Order of two Bloch levels at Γ in a hexagonal lattice with space group P6mm

A particle in the infinite continuum has H = −∇² + V, with

V = 0.8 C₁ + 0.6 C₂
C₁ = [cos x + cos y + cos(x − y)] sin z
C₂ = sin 2z

The coordinates are the phases bᵢ·r of the cell's reciprocal basis, so ∇² = ∂x² + ∂x∂y + ∂y² + 0.5∂z², with energies in units of ħ²b₁²/2m. Reciprocal vectors G = (h, j, l) have integer entries, and |G|² = h² + hj + j² + 0.5l².

At Bloch vector k = (0, 0, 0), sector A is even under (x, y, z) → (−x + y, y, z), and odd under (−x, −x + y, z). Sector B is even under (y, x, z), and odd under (−y, −x, z). Bound their lowest levels, E_A and E_B, and Δ = E_B − E_A.

Bounds are rounded outwards (lower ones down, upper ones up). Percentages and bounds on Δ come from the printed numbers.

Term by term V ≥ −(0.8×3 + 0.6×1) = −3, and subdividing the cell proves V ≥ v = −2.65.

Sector A has symmetrized waves of kinetic energy 1, 1.5, 1.5, …, of which nine are needed.

function | kinetic energy t | mean square
f₁ = sin x − sin y − sin(x − y) | 1 | 3/2
f₂ = [sin x − sin y − sin(x − y)] sin z | 1.5 | 3/4
f₃ = [sin x − sin y − sin(x − y)] cos z | 1.5 | 3/4
f₄ = [sin x − sin y − sin(x − y)] sin 2z | 3 | 3/4
f₅ = [sin x − sin y − sin(x − y)] cos 2z | 3 | 3/4
f₆ = sin 2x − sin 2y − sin(2x − 2y) | 4 | 3/2
f₇ = [sin 2x − sin 2y − sin(2x − 2y)] sin z | 4.5 | 3/4
f₈ = [sin x − sin y − sin(x − y)] cos 3z | 5.5 | 3/4
f₉ = [sin 2x − sin 2y − sin(2x − 2y)] cos 2z | 6 | 3/4

C₁f₁ = −f₂ + (1/2) f₇
C₂f₁ = f₄
Vf₁ = −0.8 f₂ + 0.6 f₄ + 0.4 f₇
C₁f₂ = −(1/2) f₁ + (1/2) f₅ + (1/4) f₆ − (1/4) f₉
C₂f₂ = (1/2) f₃ − (1/2) f₈
Vf₂ = −0.4 f₁ + 0.3 f₃ + 0.4 f₅ + 0.2 f₆ − 0.3 f₈ − 0.2 f₉

So f₁ has energy θ = 1, and squared couplings (after normalization) w₂ = 0.8²/2 = 0.32, w₄ = 0.6²/2 = 0.18 and w₇ = 0.4²/2 = 0.08. Orthogonal to f₁ and f₂, H ≥ t + v ≥ 1.5 − 2.65 = −1.15. So E = −1.19 is a lower bound if the Schur complement of H − E on f₁ and f₂ is nonnegative. Each other function lowers that by at most the product of its couplings over t + v − E, which leaves 3/2 × [[a, b], [b, c]], with
a = 2.19 − 0.18/1.54 − 0.08/3.04 ≥ 2.046
c = 1.345 − 0.045/0.04 − 0.08/1.54 − 0.04/2.54 − 0.045/4.04 − 0.02/4.54 ≥ 0.136
b = −0.4
As a > 0 and ac ≥ b², E_A ≥ −1.19. From above, f₁ + u f₂ has energy (1 − 0.8 u + 0.75 u²)/(1 + 0.5 u²), and u = 0.92 gives E_A ≤ 0.64.

Sector B starts at t = 1, 1.5, 1.5, …, of which 15 are needed.

function | t | mean square
g₁ = sin x + sin y | 1 | 1
g₂ = sin x sin z + sin y sin z | 1.5 | 1/2
g₃ = sin x cos z + sin y cos z | 1.5 | 1/2
g₄ = sin(2x − y) − sin(x − 2y) | 3 | 1
g₅ = sin(x + y) | 3 | 1/2
g₆ = sin x sin 2z + sin y sin 2z | 3 | 1/2
g₇ = sin x cos 2z + sin y cos 2z | 3 | 1/2
g₈ = sin(2x − y) sin z − sin(x − 2y) sin z | 3.5 | 1/2
g₉ = sin(x + y) sin z | 3.5 | 1/4
g₁₀ = sin 2x + sin 2y | 4 | 1
g₁₁ = sin 2x sin z + sin 2y sin z | 4.5 | 1/2
g₁₂ = sin(2x − y) cos 2z − sin(x − 2y) cos 2z | 5 | 1/2
g₁₃ = sin(x + y) cos 2z | 5 | 1/4
g₁₄ = sin x cos 3z + sin y cos 3z | 5.5 | 1/2
g₁₅ = sin 2x cos 2z + sin 2y cos 2z | 6 | 1/2

C₁g₁ = (1/2) g₂ + (1/2) g₈ + g₉ + (1/2) g₁₁
C₂g₁ = g₆
Vg₁ = 0.4 g₂ + 0.6 g₆ + 0.4 g₈ + 0.8 g₉ + 0.4 g₁₁
C₁g₂ = (1/4) g₁ + (1/4) g₄ + (1/2) g₅ − (1/4) g₇ + (1/4) g₁₀ − (1/4) g₁₂ − (1/2) g₁₃ − (1/4) g₁₅
C₂g₂ = (1/2) g₃ − (1/2) g₁₄
Vg₂ = 0.2 g₁ + 0.3 g₃ + 0.2 g₄ + 0.4 g₅ − 0.2 g₇ + 0.2 g₁₀ − 0.2 g₁₂ − 0.4 g₁₃ − 0.3 g₁₄ − 0.2 g₁₅

Here θ = 1, and w₂ = 0.4²/2 = 0.08, w₆ = 0.6²/2 = 0.18, w₈ = 0.4²/2 = 0.08, w₉ = 0.8²/4 = 0.16 and w₁₁ = 0.4²/2 = 0.08. Keeping g₁ and g₂, with E = −1.19 below 1.5 − 2.65:
a = 2.19 − 0.18/1.54 − 0.24/2.04 − 0.08/3.04 ≥ 1.929
c = 1.345 − 0.045/0.04 − 0.14/1.54 − 0.04/2.54 − 0.06/3.54 − 0.045/4.04 − 0.02/4.54 ≥ 0.08
b = 0.2
As a > 0 and ac ≥ b², E_B ≥ −1.19. From above, g₁ + u g₂ has energy (1 + 0.4 u + 0.75 u²)/(1 + 0.5 u²), and u = −0.64 gives E_B ≤ 0.88.

So far −1.83 ≤ Δ ≤ 2.07, which leaves the order open. Now let P project on a sector's n functions of least kinetic energy, listed above or not. Ritz's upper bound ignores the rest. Schur's lower bound keeps the couplings to them, but lowers V to −2.65 among them. Aronszajn's lowers W = V + 2.65 ≥ 0 to WP(PWP)⁻¹PW, and also bounds the second level, which Temple's inequality needs.

sector | n | Ritz (upper) | Schur | Aronszajn | Temple | (upper − best lower)/splitting | time
A | 1 | 1.00 | −1.30 | −1.18 | no bound | 1578% | 5 ms
A | 3 | 0.61 | −0.07 | 0.02 | no bound | 427% | 4 ms
A | 8 | 0.486 | 0.454 | 0.455 | 0.389 | 22% | 5 ms
A | 22 | 0.47011 | 0.46997 | 0.46998 | 0.46889 | 0.094% | 6 ms
A | 50 | 0.47000890 | 0.47000826 | 0.47000826 | 0.46999720 | 0.00046% | 9 ms
B | 1 | 1.00 | −1.20 | −1.16 | no bound | 1564% | 4 ms
B | 3 | 0.85 | −0.03 | 0.07 | no bound | 565% | 5 ms
B | 7 | 0.75 | 0.27 | 0.34 | −3.38 | 297% | 5 ms
B | 18 | 0.629 | 0.591 | 0.594 | 0.429 | 25% | 5 ms
B | 46 | 0.60861 | 0.60799 | 0.60802 | 0.60028 | 0.43% | 9 ms
B | 102 | 0.6081402 | 0.6081344 | 0.6081346 | 0.6079999 | 0.0041% | 22 ms
B | 225 | 0.60813531 | 0.60813529 | 0.60813529 | 0.60813513 | 1.4×10⁻⁵% | 84 ms

Hence 0.13812639 ≤ Δ ≤ 0.13812705, and A is lower. Among all the levels at this k (uncertified), E_A is band 4 and E_B is shared by bands 5 and 6.

First-order perturbation theory gives Δ = 0, missing the splitting. Second order gives 1 − 0.32/0.5 − 0.18/2 − 0.08/3.5 ≈ 0.247 for A, which is provably too low, by about 161% of |Δ|. For B it gives 1 − 0.08/0.5 − 0.18/2 − 0.24/2.5 − 0.08/3.5 ≈ 0.631, which is provably too high, by about 17% of |Δ|.

Against E_B ≈ 0.608, at n = 7 the Ritz value, 0.745, is 0.137 too high and the Schur bound, 0.271, is 0.337 too low. The omitted part of the state has mean kinetic energy 4.0 and mean potential −0.7 (uncertified), where the bound assumes −2.65. Giving every omitted function the least of their kinetic energies, 3.5, makes the Schur bound 0.141, which multiplies its error by 1.4. Using the floor −3 instead makes the Schur bound 0.086, which multiplies its error by 1.5.